24 + 4 + 4 unequal charges on the sphere S² with the inverse-cube repulsion 1/r³

32 classical particles lie on the unit sphere in ℝ³: 24 of kind A with charge q = 1, 4 of kind B with charge q = 3 and 4 of kind C with charge q = 10. A pair at chord distance r has the energy qq′ times 1/r³. Enclose the lowest total energy E₀.

Bounds are rounded outwards (lower ones down, upper ones up). Unless stated otherwise, gaps come from the printed bounds, and shares of the gap are rounded so that they add up.

With t = x·y = 1 − r²/2, two unit charges have f(t) = 1/(2 − 2t)^(3/2). The zonal polynomials of S² are P₁ = t, P₂ = (3t² − 1)/2, P₃ = (5t³ − 3t)/2, P₄ = (35t⁴ − 30t² + 3)/8, … By the addition theorem, Σ_ij z_i z_j P_k(t_ij) ≥ 0 for any weights z.

First take z = q. Then any h = Σ c_k P_k ≤ f with c₁, c₂, … ≥ 0 gives E₀ ≥ [5776c₀ − 460h(1)]/2, as Σq = 76 and Σq² = 460. That is the Delsarte–Yudin problem for M = 1444/115 ≈ 12.557 equal particles. If their low multipoles vanished, a particle's partners would have Σ t^j = M⟨t^j⟩ − 1, with the uniform average ⟨t^j⟩, that is −1, 3.1855, −1, 1.5113, −1, 0.7938, … The best h of degree m touches f at the nodes t of their Gauss or Radau rule, with weights w, and proves 230 Σ w f. The table uses the unrounded t and w.
m | t (w) | f(t) | lower bound
1 | −0.087 (11.56) | 0.3122 | 829
2 | −1 (2.81), 0.207 (8.75) | 0.1250, 0.5007 | 1087
3 | −0.636 (5.44), 0.402 (6.12) | 0.1690, 0.7643 | 1286
4 | −1 (1.09), −0.431 (5.33), 0.465 (5.13) | 0.1250, 0.2066, 0.9023 | 1350
5 | −0.931 (1.54), −0.384 (5.02), 0.472 (5) | 0.1318, 0.2171, 0.9206 | 1356

A single h touches f at the same t for all pairs, whatever their charges. Instead give pairs of the kinds a and b their own h_ab = c_ab + Σ G_k[a, b] P_k ≤ f. If the matrices G_k are positive semidefinite, each multipole term T_k = ½ Σ_ij q_i q_j G_k[a_i, a_j] P_k(t_ij) is nonnegative, and E is a constant plus Σ_pairs qq′(f − h_ab) + Σ T_k. A certificate of degree 3, checked in interval arithmetic, is
h_AA = 0.718 + 1.67 P₁ + 1.47 P₂ + 1.07 P₃
h_AB = 0.73 + 1.49 P₁ + 1.25 P₂ + 0.79 P₃
h_AC = 0.685 + 1.14 P₁ + 0.82 P₂ + 0.39 P₃
h_BB = 0.719 + 1.35 P₁ + 1.07 P₂ + 0.6 P₃
h_BC = 0.656 + 1.03 P₁ + 0.7 P₂ + 0.29 P₃
h_CC = 0.575 + 0.79 P₁ + 0.46 P₂ + 0.15 P₃
The G_k pass an exact positivity test, with determinants 0.00013, 1.6×10⁻⁵, 0.00014. The constant is qq′c_ab for each pair, less ½q² Σ_k G_k[a, a] for each particle:
E₀ ≥ 276 × 0.718 + 288 × 0.73 + 960 × 0.685 + 54 × 0.719 + 480 × 0.656 + 600 × 0.575 − 12 × 4.21 − 18 × 3.02 − 200 × 1.4 = 1379.834.

Semidefinite programs give the best certificates. The middle columns are the dual optimum's nearest shell with at least 0.05 partners, as t (partners), and are uncertified.
degree | A around A | A around B | A around C | B around B | B around C | C around C | lower bound | seconds
1 | 0.044 (23) | 0.017 (24) | −0.073 (24) | −0.011 (3) | −0.103 (4) | −0.204 (3) | 839 | 0.1
2 | 0.381 (16.6) | 0.344 (15.85) | 0.225 (19.79) | 0.305 (2.53) | 0.179 (3.29) | 0.029 (1.96) | 1122 | 0.2
3 | 0.616 (12.21) | 0.57 (10.13) | 0.428 (13.24) | 0.519 (2.36) | 0.363 (2.22) | 0.159 (1.61) | 1388 | 0.2
6 | 0.817 (5.83) | 0.757 (3.58) | 0.577 (10.32) | 0.684 (2.05) | 0.462 (1.83) | −0.028 (0.87) | 1712 | 0.5
10 | 0.855 (2.67) | 0.787 (5.61) | 0.661 (8.63) | 0.697 (1.3) | 0.168 (3) | −0.062 (2.08) | 1807.2 | 0.9
16 | 0.853 (2.67) | 0.791 (5.52) | 0.665 (8.4) | 0.708 (1.09) | 0.193 (3.04) | −0.087 (2.08) | 1809.48 | 1.5
24 | 0.853 (2.67) | 0.791 (5.53) | 0.666 (8.39) | 0.708 (1.08) | 0.194 (3.04) | −0.087 (2.08) | 1809.56 | 2.7

The best of 800 numerical descents (point group C1) has its nearest pairs in these ranges (up to four in a row).
pairs | t (partners) | energy of all such pairs
A around A | 0.88 to 0.79 (2.92), 0.61 to −1 (20.08) | 323.929
A around B | 0.83 to 0.76 (5), 0.52 to 0.34 (4), 0.24 (0.25), 0.15 to 0.11 (1.5) | 305.014
A around C | 0.71 to 0.62 (7.75), 0.37 to 0.15 (4.5), 0.02 (0.25), −0.06 (0.25) | 763.411
B around B | 0.7 (1), 0.29 (0.5), −0.65 (0.5), −0.88 (0.5) | 48.309
B around C | 0.58 to 0.55 (0.5), 0.26 (0.25), 0.19 to 0.06 (1.75), −0.32 to −0.38 (1) | 215.032
C around C | −0.0003 to −0.02 (1), −0.08 to −0.09 (1), −0.61 (0.5), −0.98 (0.5) | 162.554
So 1809.56 ≤ E₀ ≤ 1818.25. Relative to the upper bound, the gap is 25% with a single h of degree 5, and with matrices 54% at degree 1, 38% at 2, 24% at 3, 5.8% at 6, 0.61% at 10, 0.48% at 16 and 0.48% at 24.

From unrounded values, the last gap comes from f − h on AA pairs (18%), f − h on BC pairs (11%), f − h on AC pairs (9%), f − h on AB pairs (9%) and other terms, each no larger (53% in all). In the degree-24 certificate, the top eigenvectors of G₁, G₂, …, times the charges, weight a C 5.03, 3.9, 2.78, 1.71, 0.74, −0.09, −0.77, −1.26 times as much as an A, against the charge ratio 10.